Flux 0 or π in the Hubbard model on a chain with triangles, four-rings and four sites per cell

Spin-½ electrons move on an infinite one-dimensional lattice with sites A, B, C and D in each cell. Each cell's bonds, with the far end's cell offset in brackets, are of four types:
  α: A–B, B–C
  β: A–C
  γ: C–D, D–A(1)
  δ: D–D(1)
Coordination numbers are 3 for A and C, 2 for B, and 4 for D.

  H = −Σ_bonds t T_ij + Σ_sites U d_i,

with T_ij = Σ_σ (c†_iσ c_jσ + h.c.), n_i = n_i↑ + n_i↓ and d_i = n_i↑ n_i↓. Here t = 1 and U = 2. In a second model t has the opposite sign on A–B, in every cell. Which has the lower ground-state energy per site e, at n = 1/4, 1/2, 1, 5/4 and 3/2 electrons per site?

Bounds are rounded outwards (lower ones down, upper ones up). Gaps come from the printed numbers.

Only the product of signs around a ring matters. The mean diagonal element of the k-th power of the matrix −t_ij sums closed walks of k steps. For k = 2 to 5 it is 3, −1.5, 18 and −15 in the first model, and 3, 1.5, 18 and 15 in the second, so rings of three sites tell them apart.

Lower bounds come from Anderson's argument. In a symmetry-averaged state equivalent terms have equal means, so one cell of H − μ Σ n_i has the same mean as any cluster operator h with the same total coefficient for each type of term. That mean is at least the lowest level of h over all particle numbers, or the sum of these if several clusters share h. The equivalent sites are A ~ C. In the second model the symmetries may change signs of c, so within a type a hopping on a reversed bond counts with a minus sign. The coefficients are optimized on the sites A0 B0 C0 D0 (I) and C0 D0 A1 D1 (II), and then on D0 A1 B1 C1 D1 A2 D2, there with T_ij and S_i·S_j allowed on further pairs (S_i the spin at i), in 3 s a point. Sites are named by position, so B1 is site B of cell 1. Upper bounds are from matrix-product states of bond dimension up to 56. The gap between the two is given relative to the energy that the upper bound gains over uncorrelated sites, filled at random so as to minimize just the on-site terms.

For the first model at n = 1, with sites numbered from 1 as listed, the coefficients on four sites, at μ = 1.7, round to
  h on I = −0.92 T_12 − 1.08 T_23 − T_13 − 0.19 T_34 + 1.42 d_1 + 2.58 d_3 + 2 d_2 − 0.05 d_4 − 1.42 n_1 − 1.98 n_3 − 1.7 n_2 + 0.07 n_4.
  h on II = −1.81(T_12 + T_23)/2 − T_24 + 2.05 d_2 − 1.77 n_2.
With 0, 1, 2, … electrons the lowest levels are about 0.00, −3.73, −6.89, −7.089, −7.092, −7.088, −6.74, −5.70, −4.11 on I; 0.00, −2.73, −4.608, −4.608, −4.608, −4.608, −4.608, −3.26, −1.49 on II. The proved minima give e ≥ [−7.0924 − 4.6076 + 1.7 × 4]/4 = −1.225.

For the second, the coefficients on four sites, at μ = 0.3, round to
  h on I = 0.92 T_12 − 1.08 T_23 − T_13 − 0.19 T_34 + 1.42 d_1 + 2.58 d_3 + 2 d_2 − 0.05 d_4 − 0.6 n_3 − 0.3 n_2 − 0.02 n_4.
  h on II = −1.81(T_12 + T_23)/2 − T_24 + 2.05 d_2 − 0.28 n_2.
The levels are about 0.00, −1.59, −2.63, −2.978, −2.982, −2.979, −2.78, 0.38, 4.11 on I; 0.00, −1.77, −3.118, −3.118, −3.118, −3.118, −3.118, −1.24, 1.49 on II. The proved minima give e ≥ [−2.9824 − 3.1176 + 0.3 × 4]/4 = −1.225.

The table's other lower bounds, including all those on 7 sites, come from separate certificates that are not shown. Unless stated otherwise, what follows uses the better lower bound in each row.
n | model | lower bound, 4 sites | lower bound, 7 sites | upper bound | uncorrelated sites | gap
1/4 | first | −0.783 | −0.768 | −0.689 | 0 | 11%
1/4 | second | −0.704 | −0.661 | −0.593 | 0 | 11%
1/2 | first | −1.397 | −1.154 | −1.137 | 0 | 1.5%
1/2 | second | −1.076 | −0.939 | −0.892 | 0 | 5.3%
1 | first | −1.225 | −1.050 | −1.027 | 0 | 2.2%
1 | second | −1.225 | −1.049 | −1.027 | 0 | 2.1%
5/4 | first | −0.749 | −0.579 | −0.538 | 0.500 | 3.9%
5/4 | second | −1.004 | −0.760 | −0.707 | 0.500 | 4.4%
3/2 | first | −0.076 | 0.061 | 0.108 | 1.000 | 5.3%
3/2 | second | −0.397 | −0.154 | −0.137 | 1.000 | 1.5%

The second energy minus the first lies, at
  n = 1/4: between −0.661 + 0.689 = 0.028 and −0.593 + 0.768 = 0.175, so the first model is lower.
  n = 1/2: between −0.939 + 1.137 = 0.198 and −0.892 + 1.154 = 0.262, so the first model is lower.
  n = 1: between −1.049 + 1.027 = −0.022 and −1.027 + 1.050 = 0.023, so these bounds do not decide. The energies are in fact equal: up to signs of c the second model reverses every t, and so does particle–hole conjugation.
  n = 5/4: between −0.760 + 0.538 = −0.222 and −0.707 + 0.579 = −0.128, so the second model is lower.
  n = 3/2: between −0.154 − 0.108 = −0.262 and −0.137 − 0.061 = −0.198, so the second model is lower.
The 4-site bounds already decide n = 1/2 and 3/2. By continuity the two energies cross between n = 1/2 and 5/4.